Bounding an observable with 2-RDM conditions: 5 electrons in 4 orbitals of CH₂=CH···H···CH₂OH with H1 1.20 Å from C2 and 1.49 Å from C7

The reacting complex CH₂=CH···H···CH₂OH, with H1 1.20 Å from C2 and 1.49 Å from C7, in a straight line. We keep 5 electrons in 4 localized ROHF/6-31G* orbitals of the doublet, and freeze the other 28. Filled in the mean field: 1 = σ(H1–C2), 2 = p(O). Half filled: 3 = sp(C2) − sp(C7). Empty: 4 = σ*(H1–C2).

H = Σ h_pq E_pq + ½ Σ (pq|rs)(E_pq E_rs − δ_qr E_ps), where E_pq = a_p†a_q + b_p†b_q, and a and b annihilate up and down electrons. Our bounds are for this finite model, defined by these rounded integrals, with h_pq = h_qp, (pq|rs) = (qp|rs) = (rs|pq) and all others zero. All energies are in millihartree.
h11 = −2060, h22 = −1987, h33 = −1679, h44 = −1134, h12 = −34, h13 = 88, h14 = −133, h23 = 6, h24 = 2, h34 = −9
(11|11) = 626, (11|22) = 211, (11|33) = 387, (11|44) = 607, (22|22) = 729, (22|33) = 325, (22|44) = 225, (33|33) = 506, (33|44) = 414, (44|44) = 636
(12|12) = 3, (13|13) = 76, (14|14) = 138, (23|23) = 30, (24|24) = 4, (34|34) = 74
(11|12) = −15, (11|13) = 64, (11|14) = 55, (11|23) = −34, (11|24) = 4, (11|34) = −66, (22|12) = 6, (22|13) = −42, (22|14) = 13, (22|23) = 87, (22|24) = 8, (22|34) = 53, (33|12) = 12, (33|13) = −69, (33|14) = 19, (33|23) = −38, (33|24) = −16, (33|34) = 71, (44|12) = −11, (44|13) = 39, (44|14) = 71, (44|23) = −37, (44|34) = −51
(12|13) = −14, (12|14) = 5, (12|23) = −2, (12|24) = −2, (12|34) = 12, (13|14) = −42, (13|23) = 6, (13|24) = 11, (13|34) = −63, (14|23) = −1, (14|24) = −7, (14|34) = 24, (23|24) = 7, (23|34) = −6, (24|34) = −13

We want two-sided bounds on A = E41, the one-electron density matrix element between σ(H1–C2) and σ*(H1–C2), in the lowest doublet. Which conditions matter for it? The variational 2-RDM (two-electron reduced density matrix) lower bound, or bootstrap, is a semidefinite program. Its unknowns are the one- and two-body moments (expectation values), and it minimizes ⟨H⟩ under conditions that the true state meets. The moments that it finds, the minimizer, need not be those of any state. They can be taken real, and averaged over spin rotations. For an open shell, averaging over rotations makes the program smaller but the bound weaker. We start with the sum rules ⟨N⟩ = 5, ⟨E_pq N⟩ = 5⟨E_pq⟩ and ⟨S²⟩ = ¾, and with ⟨O†O⟩ ≥ 0 for every O that removes two electrons (the P condition), adds two (Q) or moves one (G). To bound A, we minimize ⟨A⟩ or ⟨−A⟩ instead, with the ceiling ⟨H⟩ ≤ −6280.82, which is just above the energy of CI in the configurations 2210, 1211, 0212, 0221, 1220, 1202, 1121 and 2201. We build several such CI states with the help of the exact eigenvector, and pick one with a small error. At each step we try further conditions, going on to larger ones, up to a limit, if none gains much. We shortlist them by their results, and from that list keep the cheapest that narrows the range at least two thirds as much as the best. Tables also give the gain in the energy bound.

For orbital 1, say, α1 = a1†a1, β1 = b1†b1, α1′ = 1 − α1, n1 = E11, m1 = 2 − n1, q1 = n1 − 1, S1 is its spin, and s1 and d1 project on single and double occupation. A configuration lists the number of electrons in each orbital. We compare with a trial state, here the lowest doublet eigenvector, at −6281.020. Its main configurations, with their weights rounded down, are 2210 98.4%, 1211 0.74%, 0212 0.54%, 0221 0.09%, 1220 0.07%, 1202 0.02%. Numbers are computed in floating point unless they are called proved. Proved bounds are rounded outwards. Unproved energies and gains can be off by 1 in their last digit, as we round them so that they add up. Working uses the printed numbers, an expectation value given without working uses the unrounded moments, and a 0 may be a small number rounded.

The trial state has ⟨A⟩ = 0.0023. Adding λA to H, made Hermitian, would change its energy by λ⟨A⟩ − ½χλ² to second order, with χ = 0.757 per hartree. So actual states with a small extra energy g can shift ⟨A⟩ by about √(2χg). P, Q and G bound the energy by −6282.006, which is g = 1.186 below the ceiling, and that suggests a range of ±0.0424. Diagonalizing H + λA for all λ shows that actual doublet states within that g shift it by −0.0424 and +0.0424 at most.

Step 1. The range is −0.0398 to 0.0448, a width of 0.0846. We always look at the end that is further from the trial state's value. Here that is the upper end, the minimizer of ⟨−A⟩. We show a few of the moments, rounded, in units of 10⁻⁵. We mostly pick ones that differ a lot from the trial state's, or that A or a test below depends on.
moment | meaning | trial state | minimizer
d4 | σ*(H1–C2) doubly occupied | 576 | 850
S1·S3 | spin correlation of σ(H1–C2) and orbital 3 | −354 | 34
S1·S4 | spin correlation of σ(H1–C2) and σ*(H1–C2) | 186 | 32
S3·S4 | spin correlation of orbital 3 and σ*(H1–C2) | −389 | −483
E41 | an electron from σ(H1–C2) to σ*(H1–C2) | 229 | 4475
E41² | a pair from σ(H1–C2) to σ*(H1–C2) | −14664 | −15938
E41n4 | an electron from σ(H1–C2) to σ*(H1–C2), times electrons in σ*(H1–C2) | −10 | −403
Against the trial state, the minimizer changes the terms of H that move no electrons by +2.16. Among the others, it saves most on moving a pair from σ(H1–C2) to σ*(H1–C2) (−1.76).

In the first two steps we search separately for broken equations ⟨[H, E_pq]⟩ = 0, and may reserve a numbered test for one of them, even if other kinds of test promise more. To find the other numbered tests, we scan thousands of simple inequalities at the minimizer, and pick a few that it breaks, favouring short ones with a large estimated gain. For contrast, we sometimes add one that it meets.

(1) An eigenstate's energy doesn't change to first order when σ*(H1–C2) is rotated into σ(H1–C2), so ⟨[H, E14]⟩ = 0. We write out the commutator's largest terms, with the moments as plain numbers, and add the others last.
⟨[H, E14]⟩ = ⟨−1237 E41 − 16 E41² − 71 E31n3 + 60 E31 − 70.5 n4 + 55.5 m1 + 257 E41m1 + …⟩ = −1237(0.04475) − 16(−0.15938) − 71(−0.03263) + 60(−0.03407) − 70.5(0.02196) + 55.5(0.02309) + 257(−0.00485) + (−0.81) ≈ −54.856, which is impossible.

(2) An odd number of electrons in orbital 3 leaves a net spin. With Y = q3 and T = S3 + 2 S4, Y + 2Tz is odd, so its square is at least 1, and averaging over rotations gives 3Y² + 4T² ≥ 3.
⟨Y²⟩ = ⟨1 − s3⟩ = 100000 − 99763 = 237
⟨T²⟩ = ⟨¾ s3 + 3 s4 + 4 S3·S4⟩ = ¾(99763) + 3(495) + 4(−483) ≈ 74375
⟨3Y² + 4T² − 3⟩ = 3(237) + 4(74375) − 300000 = −1789, which is impossible. The trial state gives 4100.

(3) While σ(H1–C2) holds one electron, the other orbitals have spin 0 or 1, to make ½ in all. Then S1·S = ½(S² + S1² − (S − S1)²) is ¾ or −¼. So S1·S ≤ ¾ s1.
⟨S1·S⟩ = ⟨¾ s1 + S1·S2 + S1·S3 + S1·S4⟩ = ¾(818) + 5 + 34 + 32 = 684.5
⟨¾ s1 − S1·S⟩ = ¾(818) − 684.5 = −71, which is impossible. The trial state gives 172.

Erdahl's T1 condition is ⟨O†O + OO†⟩ ≥ 0 for any sum O of products of three annihilators. The three-body terms cancel. T2 is like T1, but for products of a creator followed by two annihilators. Braces limit O to some orbitals. Three sets in braces give the orbitals for each of O's three factors. Doublet or quartet limits O to that spin. We can ask that a few orbitals have a positive reduced density matrix, with only the electron numbers and spins that the other orbitals can complete. Its higher moments are new unknowns, shared with any other condition on those orbitals. The Brillouin conditions are ⟨[H, E_pq]⟩ = 0, which holds in any eigenstate.
A condition's cost is its number of Lagrange multipliers: one for an equation or inequality, and r(r + 1)/2 for each spin block with r rows, which makes 424 for P, Q and G.
To search for good orbitals for a type of condition, we estimate the gains of many choices for the end that we look at, solve with up to three of the most promising, and list the best for that end. Other candidates may just take the orbitals of a numbered test. In all we solve with 14 conditions, and list 10.
condition | cost | energy gain | least ⟨A⟩ | greatest ⟨A⟩ | width
(3) alone | 1 | 0.000 | −0.0398 | 0.0433 | 0.0831
(1) alone | 1 | 0.000 | −0.0001 | 0.0049 | 0.0050
(3) for every choice of orbitals | 4 | 0.000 | −0.0393 | 0.0433 | 0.0826
Brillouin conditions | 6 | 0.000 | 0.0006 | 0.0045 | 0.0039
quartet T1 | 10 | 0.000 | −0.0398 | 0.0448 | 0.0846
(2) for every choice of orbitals | 12 | 0.000 | −0.0398 | 0.0437 | 0.0835
density matrix of {3,4} | 14 | 0.076 | −0.0386 | 0.0414 | 0.0800
doublet T2 on {1,3}†{1,4}{1,4} | 36 | 0.500 | −0.0295 | 0.0349 | 0.0644
T1 on {4}{3,4}{1,2,3} | 39 | 0.275 | −0.0332 | 0.0394 | 0.0726
quartet T2 on {1,3,4} | 45 | 0.386 | −0.0324 | 0.0371 | 0.0695
The Brillouin conditions close 0% of the energy gap, but 95% of the range. We keep (1) alone.

Step 2. We look at the upper end, the minimizer of ⟨−A⟩. The unit is now 10⁻⁴.
moment | meaning | trial state | minimizer
d4 | σ*(H1–C2) doubly occupied | 58 | 113
m1n4 | holes in σ(H1–C2) times electrons in σ*(H1–C2) | 317 | 439
E32 | an electron from p(O) to orbital 3 | 18 | 206
E41 | an electron from σ(H1–C2) to σ*(H1–C2) | 23 | 49
E41² | a pair from σ(H1–C2) to σ*(H1–C2) | −1466 | −1776

(4) An eigenstate's energy doesn't change to first order when orbital 3 is rotated into p(O), so ⟨[H, E23]⟩ = 0.
⟨[H, E23]⟩ = ⟨−39 + 38 s3 − 243 E32 + 23 E31E43 − 121 E32n3 − 49 E31 − 70 E42E43 + …⟩ = −39 + 38(0.9963) − 243(0.0206) + 23(0.1168) − 121(0.0207) − 49(−0.0328) − 70(0.019) + (−2.13) ≈ −7.82, which is impossible.

(5) The spin of σ*(H1–C2) can't pair fully with σ(H1–C2), p(O) and orbital 3 at once. They have spin j ≤ 3/2, and its product with a spin ½ is at least −(j + 1)/2. So S4·(S1 + S2 + S3) ≥ −(5/4) s4.
⟨(5/4) s4 + S1·S4 + S2·S4 + S3·S4⟩ = (5/4)(26) + 15 + (−2) + (−29) = 16.5, so it holds. The trial state gives 86.

(6) The spin of σ(H1–C2) can couple to σ*(H1–C2) only while that holds one electron, and S1·S4 is −¾ in a singlet and ¼ in a triplet. So S1·S4 ≤ ¼ s4.
⟨¼ s4 − S1·S4⟩ = ¼(26) − 15 = −8.5, which is impossible. The trial state gives 2.9.

A triangle inequality says that the probabilities of an occupation pattern on three spin orbitals and of its opposite have a nonnegative sum.
We solve with 12 conditions, and list 7.
condition | cost | energy gain | least ⟨A⟩ | greatest ⟨A⟩ | width
(4) alone | 1 | 0.000 | 0.0002 | 0.0047 | 0.0045
(5) alone | 1 | 0.000 | −0.0001 | 0.0049 | 0.0050
(6) alone | 1 | 0.038 | −0.0001 | 0.0046 | 0.0047
Brillouin conditions | 6 | 0.000 | 0.0006 | 0.0045 | 0.0039
density matrix of {1,4} | 14 | 0.095 | −0.0001 | 0.0046 | 0.0047
T1 on {1,3,4} | 37 | 0.803 | 0.0010 | 0.0036 | 0.0026
all triangle inequalities | 112 | 0.002 | −0.0001 | 0.0048 | 0.0049
We keep T1 on {1,3,4}.

Step 3. We look at the upper end, the minimizer of ⟨−A⟩.
moment | meaning | trial state | minimizer
d4 | σ*(H1–C2) doubly occupied | 58 | 72
n4 | electrons in σ*(H1–C2) | 201 | 224
E41 | an electron from σ(H1–C2) to σ*(H1–C2) | 23 | 36
E41² | a pair from σ(H1–C2) to σ*(H1–C2) | −1466 | −1569
E41E43 | electrons from σ(H1–C2) to σ*(H1–C2) and from orbital 3 to σ*(H1–C2) | −124 | −205

We solve with 6 conditions, and list 4.
condition | cost | energy gain | least ⟨A⟩ | greatest ⟨A⟩ | width
Brillouin conditions | 6 | 0.004 | 0.0014 | 0.0033 | 0.0019
quartet T2 on {1,3,4} | 45 | 0.002 | 0.0010 | 0.0036 | 0.0026
T1 on {4}{1,2,3}{1,2,4} | 72 | 0.015 | 0.0011 | 0.0035 | 0.0024
all triangle inequalities | 112 | 0.000 | 0.0010 | 0.0036 | 0.0026
We keep the Brillouin conditions.

Step 4. We look at the upper end, the minimizer of ⟨−A⟩.
moment | meaning | trial state | minimizer
d4 | σ*(H1–C2) doubly occupied | 58 | 76
n4 | electrons in σ*(H1–C2) | 201 | 232
m1n4 | holes in σ(H1–C2) times electrons in σ*(H1–C2) | 317 | 372
E41 | an electron from σ(H1–C2) to σ*(H1–C2) | 23 | 33
E41² | a pair from σ(H1–C2) to σ*(H1–C2) | −1466 | −1604

(7) This tests the amplitude for moving an electron from p(O) to orbital 3 with the T1 operators u = a1a3a4 and v = a1a2a4, writing (u,v) for ⟨u†v + vu†⟩.
(u,u) = ⟨α1α3α4 + α1′α3′α4′⟩ = ⟨¼ m1 + ¼ n4 − ¼ m1q3 − ¼ m1n4 + ¼ q3n4 + ⅓ S1·S3 + ⅓ S1·S4 + ⅓ S3·S4⟩ = ¼(239) + ¼(232) − ¼(26) − ¼(372) + ¼(2) + ⅓(−34) + ⅓(18) + ⅓(−39) ≈ 0.4
(v,v) = ⟨α1α2α4 + α1′α2′α4′⟩ = ⟨½ n4 + ¼ m1m2 − ¼ m1n4 − ¼ m2n4 + ⅓ S1·S2 + ⅓ S1·S4 + ⅓ S2·S4⟩ = ½(232) + ¼(8) − ¼(372) − ¼(15) + ⅓(1) + ⅓(18) + ⅓(−1) = 27.25
(u,v) = ⟨−a3†a2α1′ + a3†a2α4⟩ = ⟨−⅙ E32m1 + ⅙ E32n4 − ⅙ E31E12 − ⅙ E42E34⟩ = −⅙(8) + ⅙(9) − ⅙(−6) − ⅙(−25) ≈ 5.3
For O = 7u − v, (O,O) = 49(0.4) + 27.25 − 14(5.3) = −27.35, which is impossible. The trial state gives 6.

T2′ extends T2 by letting each of its two squares add its own single annihilators, on any of the same orbitals, to O. The stability condition is ⟨[O†, [H, O]]⟩ ≥ 0 for every combination O of the E_pq, which keeps N and S and so can't lower the energy.
We solve with 10 conditions, and list 8.
condition | cost | energy gain | least ⟨A⟩ | greatest ⟨A⟩ | width
(7) with any coefficients | 3 | 0.000 | 0.0014 | 0.0033 | 0.0019
quartet T1 | 10 | 0.000 | 0.0014 | 0.0033 | 0.0019
(7) for every choice of orbitals | 12 | 0.000 | 0.0014 | 0.0033 | 0.0019
T2′ on {1,2} | 81 | 0.000 | 0.0014 | 0.0033 | 0.0019
stability condition | 136 | 0.000 | 0.0014 | 0.0033 | 0.0019
T1 on {1,3}{2,4}{1,2,3,4} | 146 | 0.064 | 0.0015 | 0.0032 | 0.0017
all of T1 | 220 | 0.150 | 0.0016 | 0.0030 | 0.0014
T2 on {1,3,4}†{1,3}{1,3,4} | 345 | 0.003 | 0.0014 | 0.0032 | 0.0018
We keep all of T1.

For comparison, we add whole conditions to P, Q and G in place of ours.
condition | cost | energy gap | width | width with the Brillouin conditions too
all of T1 | 220 | 0.029 | 0.0372 | 0.0014
all of T2′ | 2928 | 0.000 | 0.0348 | 0.0013

For the member of the multiplet with Sz = S, which S₊ annihilates, instead of the average over rotations, P, Q and G alone would cost 1156 and leave an energy gap of 0.000.

For the conditions that we kept, the Lagrange multipliers write A and −A as constants plus terms with nonnegative expectation values (sum-of-squares certificates, too long to print). Rounding them and the trial state, checking in exact arithmetic and rounding the result outwards proves 0.0016 ≤ ⟨A⟩ ≤ 0.0030.